A correlation in the repulsive lattice gas on the kagome lattice

The infinite kagome lattice has sites A, B and C in each cell (x,y). The bonds are A–B, A–B(−1,0), A–C, A–C(0,−1), B–C, B–C(1,−1) and their translates, where a bare letter means cell 0. Each site holds n = 0 or 1 particles. The Boltzmann weight has a factor (1/3)^(nᵢnⱼ) for each bond and (2/3)^nᵢ for each site. Bound ⟨nᵢnⱼ⟩ on sites A and B, averaged over the lattice's symmetries, in any periodic Gibbs state.

Bounds are rounded outwards (lower ones down, upper ones up), and the gaps between them come from the printed numbers.

Averaging over lattice symmetries keeps a state Gibbs. In a Gibbs state any finite set of free sites has Boltzmann probabilities given its boundary (the Dobrushin–Lanford–Ruelle equations), but the boundary's distribution is unknown. So any quantity's average lies between its least and greatest conditional mean, and terms that average to zero by symmetry may be added to it first. The tables give these conditional means, with one boundary state for each distinct row of means, and in each ⟨X⟩ is the wanted average.

Let site 0 = A be free, with the boundary 1 = B, 2 = B(−1,0), 3 = C, 4 = C(0,−1). Take X = (n₀n₁ + n₀n₂ + n₀n₃ + n₀n₄)/4, Y = n₀, V = (n₁ + n₂ + n₃ + n₄)/4 and W = (n₁n₃ + n₂n₄)/2. By symmetry ⟨Y⟩ = ⟨V⟩ and ⟨X⟩ = ⟨W⟩.
boundary | odds 0:1 | X | Y | V | W | X + (2/51)(Y − V) − (2/37)(X − W) | X + (4/45)(Y − V) − (5/59)(X − W)
0000 | 3:2 | 0 | 2/5 | 0 | 0 | 0.016 | 0.0356
0001 | 9:2 | 1/22 | 2/11 | 1/4 | 0 | 0.040 | 0.0355
0011 | 27:2 | 1/29 | 2/29 | 1/2 | 0 | 0.016 | −0.007
0101 | 27:2 | 1/29 | 2/29 | 1/2 | 1/2 | 0.043 | 0.03562
0111 | 81:2 | 3/166 | 2/83 | 3/4 | 1/2 | 0.01566 | −0.006
1111 | 243:2 | 2/245 | 2/245 | 1 | 1 | 0.023 | 0.004
X + (2/51)(Y − V) − (2/37)(X − W) is least at 0111, so ⟨X⟩ ≥ 0.0156. X + (4/45)(Y − V) − (5/59)(X − W) is greatest at 0101, so ⟨X⟩ ≤ 0.0357.

Let sites 0 = B(−1,0) and 1 = A be free, with the boundary 2 = A(−1,0), 3 = C(−1,0), 4 = C(0,−1), 5 = B, 6 = C. Take X = n₀n₁, Y = (n₀n₂ + n₀n₃ + n₀n₄ + n₁n₄ + n₁n₅ + n₁n₆ + n₂n₃ + n₅n₆)/8, V = (n₂n₃ + n₅n₆)/2 and W = (n₀n₄ + n₁n₄)/2. By symmetry ⟨X⟩ = ⟨Y⟩, ⟨X⟩ = ⟨V⟩ and ⟨W⟩ = ⟨V⟩.
boundary | odds 00:01:10:11 | X | Y | V | W | X − (21/26)(X − Y) + (19/86)(X − V) − (1/25)(W − V) | X − (23/37)(X − Y) + (8/55)(X − V)
00000 | 27:18:18:4 | 4/67 | 0 | 0 | 0 | 924/37453 | 0.031
00001 | 81:18:54:4 | 4/157 | 11/628 | 0 | 0 | 0.025 | 0.024
00011 | 243:18:162:4 | 4/427 | 0.138 | 1/2 | 0 | 0.025 | 0.018
00100 | 243:54:54:4 | 4/355 | 29/710 | 0 | 58/355 | 0.031 | 0.031
00101 | 729:54:162:4 | 4/949 | 0.037 | 0 | 112/949 | 0.027 | 0.025
00111 | 2187:54:486:4 | 4/2731 | 0.1554 | 1/2 | 0.1003 | 0.032 | 0.025
01001 | 243:54:54:4 | 4/355 | 29/710 | 0 | 0 | 0.038 | 0.031
01011 | 729:54:162:4 | 4/949 | 0.162 | 1/2 | 0 | 0.042 | 0.030
01101 | 2187:162:162:4 | 4/2515 | 83/2515 | 0 | 0.066 | 0.025 | 0.021
01111 | 6561:162:486:4 | 4/7213 | 0.151 | 1/2 | 0.045 | 0.030 | 0.021
11011 | 2187:162:162:4 | 4/2515 | 0.283 | 1 | 0 | 0.048 | 0.0313
11111 | 19683:486:486:4 | 4/20659 | 0.26779 | 1 | 0.02372 | 0.034 | 0.021
X − (21/26)(X − Y) + (19/86)(X − V) − (1/25)(W − V) is least at 00000, so ⟨X⟩ ≥ 924/37453. X − (23/37)(X − Y) + (8/55)(X − V) is greatest at 11011, so ⟨X⟩ ≤ 0.0313.

Let sites 0 = C(0,−1), 1 = B(−1,0) and 2 = A be free, with the boundary 3 = A(0,−1), 4 = B(0,−1), 5 = A(−1,0), 6 = C(−1,0), 7 = B, 8 = C. Take X = (n₀n₁ + n₀n₂ + n₁n₂)/3, Y = (n₀ + n₁ + n₂)/3, V = (n₃ + n₄ + n₅ + n₆ + n₇ + n₈)/6 and W = (n₃n₄ + n₅n₆ + n₇n₈)/3. By symmetry ⟨Y⟩ = ⟨V⟩ and ⟨X⟩ = ⟨W⟩.
boundary | X | Y | V | W | X − (6/97)(Y − V) + (1/75)(X − W) | X − (1/17)(Y − V) + (1/39)(X − W)
000000 | 0.0461 | 0.2819 | 0 | 0 | 0.029 | 0.0307
000001 | 0.0306 | 0.2447 | 1/6 | 0 | 0.0262 | 0.027
000011 | 0.02378 | 0.22824 | 1/3 | 1/3 | 0.02615 | 0.022
000101 | 52/2923 | 0.201 | 1/3 | 0 | 0.0262 | 0.026
000111 | 0.0119 | 0.1813 | 1/2 | 1/3 | 0.027 | 0.022
001111 | 0.006 | 0.159 | 2/3 | 2/3 | 0.029 | 0.019
010101 | 0.0098 | 0.1489 | 1/2 | 0 | 0.032 | 0.0307
010111 | 0.006 | 0.124 | 2/3 | 1/3 | 0.035 | 0.030
011111 | 0.00312 | 0.09546 | 5/6 | 2/3 | 0.040 | 0.030
111111 | 0.0015 | 0.0633 | 1 | 1 | 0.046 | 0.0310
X − (6/97)(Y − V) + (1/75)(X − W) is least at 000011, so ⟨X⟩ ≥ 0.0261. X − (1/17)(Y − V) + (1/39)(X − W) is greatest at 111111, so ⟨X⟩ ≤ 0.0310.

Using every such identity gives a linear program for the boundary states' probabilities. Each row below adds one set of free sites, which replaces any that it contains. Gaps are relative to |⟨nᵢnⱼ⟩|, which is 0.0273 at the last row's midpoint.
region added | unknowns | ⟨nᵢnⱼ⟩ ≥ | ⟨nᵢnⱼ⟩ ≤ | gap | time
each single site | 7 | 0.015 | 0.036 | 77% | <0.01 s
B(−1,0), A | 20 | 0.0253 | 0.0307 | 20% | 0.01 s
C(0,−1), B(−1,0), A | 16 | 0.0264 | 0.0307 | 16% | <0.01 s
A, B, A(1,0) | 52 | 0.0265 | 0.0285 | 7.3% | 0.02 s
A, C, B(−1,1), A(0,1) | 128 | 0.02690 | 0.02745 | 2.0% | 0.07 s
B(0,−1), C(0,−1), A(1,−1), A, B | 200 | 0.02690 | 0.02745 | 2.0% | 0.2 s
B(0,−1), C(0,−1), A(1,−1), C(1,−1), A, B | 141 | 0.02690 | 0.02745 | 2.0% | 0.08 s
A, B, C, A(1,0), C(1,0), A(0,1), B(0,1) | 72 | 0.02706 | 0.02738 | 1.2% | 0.1 s
A, B, C, A(1,0), C(1,0), A(0,1), B(0,1), A(1,1) | 76 | 0.02706 | 0.02734 | 1.0% | 0.3 s
A, B, C, A(1,0), B(1,0), C(1,0), A(0,1), B(0,1), C(0,1) | 180 | 0.027246 | 0.027309 | 0.23% | 2 s

In row 8, the range is [0.0064, 0.0492] from one region and its own symmetries alone, [0.0254, 0.0297] with identities between single sites and [0.0270, 0.0274] with those between pairs. The largest shifts, in total variation, that each neighbour alone can cause in a site's distribution sum to as much as 4×12/55 ≈ 0.873, so Dobrushin's criterion proves the Gibbs state unique. With the weight (1/3)^(nᵢnⱼ) changed to w^(nᵢnⱼ), row 8 gives [0.0087, 0.0091] at w = 1/8, [0.0147, 0.0152] at w = 1/5, [0.0464, 0.0467] at w = 1/2 and [0.0724, 0.0726] at w = 2/3.